A particle in a polyiamond of 18 triangles

·· ▲A ▼B ▲C ··
▲D ▼E ▲F ▼G ▲H
▼I ▲J ▼K ▲L ▼M
▲N ▼O ▲P ▼Q ▲R

These equilateral triangles of side 1 are joined along their common edges. Bound the lowest eigenvalue λ₁ of the continuum −∇² with hard walls. Then enclose the next levels.

Bounds are rounded outwards (lower ones down, upper ones up), and the tabulated levels μ are rounded down. Gaps and ratios come from the printed bounds.

The area is 9√3/2, so Faber–Krahn gives λ₁ ≥ 2.331. Along the three lattice directions, chord lengths ℓ are at most (4, 4, 3) in F and K; (4, 3, 3) in E, G, J, L, O and Q; (3, 3, 3) in D, H, I, M and P. Each chord costs at least π²/ℓ², |∇ψ|² is 2/3 of the three squared derivatives' sum, and no triangle, listed or not, has a smaller Σ1/ℓ² than the first, so λ₁ ≥ (2π²/3)(1/16 + 1/16 + 1/9) ≥ 1.553.

Crouzeix–Raviart functions are linear on each triangle and match only at edge midpoints. Their lowest level μ obeys μu = 16u − 4s, where s sums u over the other edges of an edge's two triangles. By Collatz–Wielandt, the largest s/u for any positive u on the 21 inner edges bounds μ from below:

edge | u | s | s/u ≤
AB | 16 | 37 + 16 = 53 | 3.313
AE | 37 | 16 + 39 + 69 = 124 | 3.352
BC | 16 | 16 + 37 = 53 | 3.313
CG | 37 | 16 + 69 + 39 = 124 | 3.352
DE | 39 | 37 + 26 + 69 = 132 | 3.385
DI | 26 | 39 + 49 = 88 | 3.385
EF | 69 | 37 + 39 + 69 + 89 = 234 | 3.392
FG | 69 | 37 + 69 + 89 + 39 = 234 | 3.392
FK | 89 | 69 + 69 + 82 + 82 = 302 | 3.394
GH | 39 | 37 + 69 + 26 = 132 | 3.385
HM | 26 | 39 + 49 = 88 | 3.385
IJ | 49 | 26 + 82 + 58 = 166 | 3.388
JK | 82 | 89 + 49 + 58 + 82 = 278 | 3.391
JO | 58 | 49 + 82 + 28 + 36 = 195 | 3.363
KL | 82 | 89 + 82 + 49 + 58 = 278 | 3.391
LM | 49 | 26 + 82 + 58 = 166 | 3.388
LQ | 58 | 82 + 49 + 36 + 28 = 195 | 3.363
NO | 28 | 58 + 36 = 94 | 3.358
OP | 36 | 58 + 28 + 36 = 122 | 3.389
PQ | 36 | 58 + 36 + 28 = 122 | 3.389
QR | 28 | 58 + 36 = 94 | 3.358

So μ ≥ 16 − 4×302/89 = 216/89, from FK. Liu's bound 1/λ₁ ≤ 1/μ + (0.1893h)² allows for what such functions miss on triangles of side h. With h = 1 it gives λ₁ ≥ 2.232. From above, take a continuous piecewise linear ψ with these values on the lattice with h = 1/2, where dots lie on the wall:

         ·   ·   ·
       ·   4   4   ·
     ·   7  10   7   ·
   ·   8  14  14   8   ·
 ·   6  14  17  14   6   ·
   ·   9  15  15   9   ·
     ·   9  12   9   ·
   ·   3   6   6   3   ·
 ·   ·   ·   ·   ·   ·   ·

With Σψ² = 2511 and Σψψ′ = 6303 over neighbouring pairs, λ₁ ≤ 32(7533 − 6303)/(7533 + 6303) ≤ 2.845. On finer meshes, the same two methods give:

h | edges | μ | lower | upper | gap/upper | time
1/2 | 96 | 2.614 | 2.554 | 2.841 | 10% | 9 ms
1/4 | 408 | 2.664 | 2.648 | 2.732 | 3.1% | 20 ms
1/8 | 1680 | 2.6806 | 2.676 | 2.701 | 0.93% | 40 ms
1/16 | 6816 | 2.68579 | 2.6847 | 2.6920 | 0.27% | 0.5 s (also bounding λ₂ to λ₉)

The finest mesh also proves λ₂ ≥ ρ = 5.71. For a normalized trial state u of energy Λ < ρ and a field σ with div σ = −Λu, let η² = ∫|σ − ∇u|². Lehmann–Goerisch gives 1/λ₁ ≤ 1/Λ + ρη²/(Λ²(ρ − Λ)).

degree | triangles | η² | lower | upper Λ | gap/upper | time
2 | 72 | 0.0097 | 2.677 | 2.6961 | 0.71% | 10 ms
4 | 72 | 0.0015 | 2.6864 | 2.6893 | 0.11% | 20 ms
2 | 120, graded | 0.00244 | 2.6860 | 2.6907 | 0.17% | 20 ms
4 | 168, graded | 8.3×10⁻⁶ | 2.688288 | 2.6883044 | 0.00061% | 30 ms

With λ₆ ≥ 15.2 and five trial states of degree 4, the matrix form of the same bound gives:

level | Liu, h = 1/16 | lower | upper | upper over λ₁'s
2 | 5.717 | 5.72799 | 5.72804 | 2.13
3 | 7.758 | 7.77697 | 7.77705 | 2.89
4 | 9.762 | 9.78485 | 9.78491 | 3.64
5 | 12.07 | 12.1253 | 12.1259 | 4.51